Electron capture from hydrogen (n = 2) into F⁸⁺ (n = 12)

An electron in ℝ³ has H = −½Δ − 9/r_A − 1/r_B in atomic units, with A and B fixed R apart. In ξ = (r_A+r_B)/R and η = (r_B−r_A)/R, the level 12oπ of FH⁹⁺ has axial angular momentum m = 1, no node in ξ and 10 nodes in η, and 13qπ has one more in η (the names are those of the united atom). How close do their energies E come for 35 ≤ R ≤ 60?

Bounds are rounded outwards (lower ones down, upper ones up). Percentages and the tables' bounds on the gap come from the printed numbers.

A's n = 12 parabolic state with n₁ = 0, n₂ = 10 has E ≈ −9/32 − 1/R − 20/R² − 3656/(9R³), and B's n = 2 state with n₂ = 0 has E ≈ −1/8 − 9/R + 54/R³. To order 1/R these uncertified curves meet at 8/(5/32) = 51.2, and with all their terms at 47.2. Their combinations have 10 + 0 = 10 or 11 nodes in η.

With E = −2p²/R², 2r_Ar_B(H−E) is the sum of X = −∂(ξ²−1)∂ + 1/(ξ²−1) + p²(ξ²−1) − 10Rξ on ξ > 1 and Y = −∂(1−η²)∂ + 1/(1−η²) + p²(1−η²) − 8Rη on |η| < 1. Both levels use X's lowest eigenvalue α, with Y's eleventh or twelfth β. Those never coincide, so 12oπ and 13qπ can't cross. As α + β grows with p and vanishes at a level, the level is above a trial energy exactly when α + β > 0 there. On Laguerre and Legendre series, X and Y are diagonal plus a sum of squares. Dropping the squares beyond a cut gives exact floors under α and β, and zeroing the coefficients beyond it gives ceilings.
At R = 46.45 and p = 18.57, 12oπ has α ≤ −417.6 and β ≤ 417.2, so α + β ≤ −0.4, and 13qπ has α ≥ −417.7 and β ≥ 417.9, so α + β ≥ 0.2. In Y, 344.8(1−η²) − 371.6η crests at η = −0.54 with the value 444.9, 27.7 above 12oπ's β ≈ 417.2, so the electron has to tunnel from B to A.

At 46.45, cuts at N Laguerre and L Legendre terms give:
N | L | 12oπ | 13qπ | apart by at least | time
2 | 21 | [−0.798, −0.314] | [−0.607, −0.282] | overlap | 20 ms
3 | 24 | [−0.533, −0.319] | [−0.435, −0.301] | overlap | 20 ms
3 | 27 | [−0.3296, −0.3197] | [−0.3220, −0.3152] | overlap | 20 ms
3 | 30 | [−0.3225, −0.3201] | [−0.3215, −0.3190] | overlap | 20 ms
4 | 33 | [−0.32038, −0.32034] | [−0.31926, −0.31922] | 0.00108 | 20 ms
5 | 36 | [−0.32035, −0.32034] | [−0.31923, −0.31922] | 0.00111 | 30 ms

From 35 to 60 the two trade places. The last column has each one's probability (uncertified) of being on B's side of the crest in Y's potential.
R | 12oπ | 13qπ | gap ≤ | on B
35 | [−0.383, −0.382] | [−0.346, −0.345] | 0.038 | 0.72, 0.16
45.5 | [−0.3241, −0.3240] | [−0.3213, −0.3212] | 0.0029 | 0.92, 0.08
46.1 | [−0.3216, −0.3215] | [−0.3201, −0.3200] | 0.0016 | 0.76, 0.24
46.45 | [−0.320347, −0.320346] | [−0.319230, −0.319229] | 0.00112 | 0.42, 0.58
46.7 | [−0.3198, −0.3197] | [−0.3185, −0.3184] | 0.0014 | 0.18, 0.82
47.5 | [−0.3184, −0.3183] | [−0.3153, −0.3152] | 0.0032 | 0.02, 0.98
60 | [−0.307, −0.306] | [−0.276, −0.275] | 0.032 | <0.01, >0.99

A table says nothing between its rows, but the product RE falls as R grows, by the virial theorem. So on a stretch [x, y] the gap is at least (y × 13qπ's floor at y − x × 12oπ's ceiling at x)/y. For instance,
on [54.6, 60], (54.6×0.31 − 60×0.276)/60 ≥ 0.00610;
on [51.4, 54.6], (51.4×0.313 − 54.6×0.291)/54.6 ≥ 0.00365;
on [49.5, 51.4], (49.5×0.315 − 51.4×0.301)/51.4 ≥ 0.00235;
on [46.494, 46.58], (46.494×0.32022 − 46.58×0.31883)/46.58 ≥ 0.000798;
on [46.412, 46.494], (46.412×0.32045 − 46.494×0.3191)/46.494 ≥ 0.000784;
on [46.326, 46.412], (46.326×0.32073 − 46.412×0.31934)/46.412 ≥ 0.000795;
on [39.3, 42.4], (39.3×0.356 − 42.4×0.328)/42.4 ≥ 0.00197;
on [35, 39.3], (35×0.382 − 39.3×0.335)/39.3 ≥ 0.00520.
22 stretches prove a gap of at least 0.000700, 40 stretches (1.0 s) prove 0.00103, and 77 stretches (2.2 s) prove 0.00110. So the least gap is in [0.00110, 0.00112], which fixes it to 1.8%; its top end is 0.90% of hydrogen's n = 2 binding energy.

The slopes of the two series differ by 8/R² − 40/R³ − 1381/R⁴ = 0.00301 at R = 46.5. With that, Landau–Zener theory (no bound) gives even odds of capture in one passage at the radial speed π(0.00112)²/(2 ln 2 × 0.00301) = 0.00094.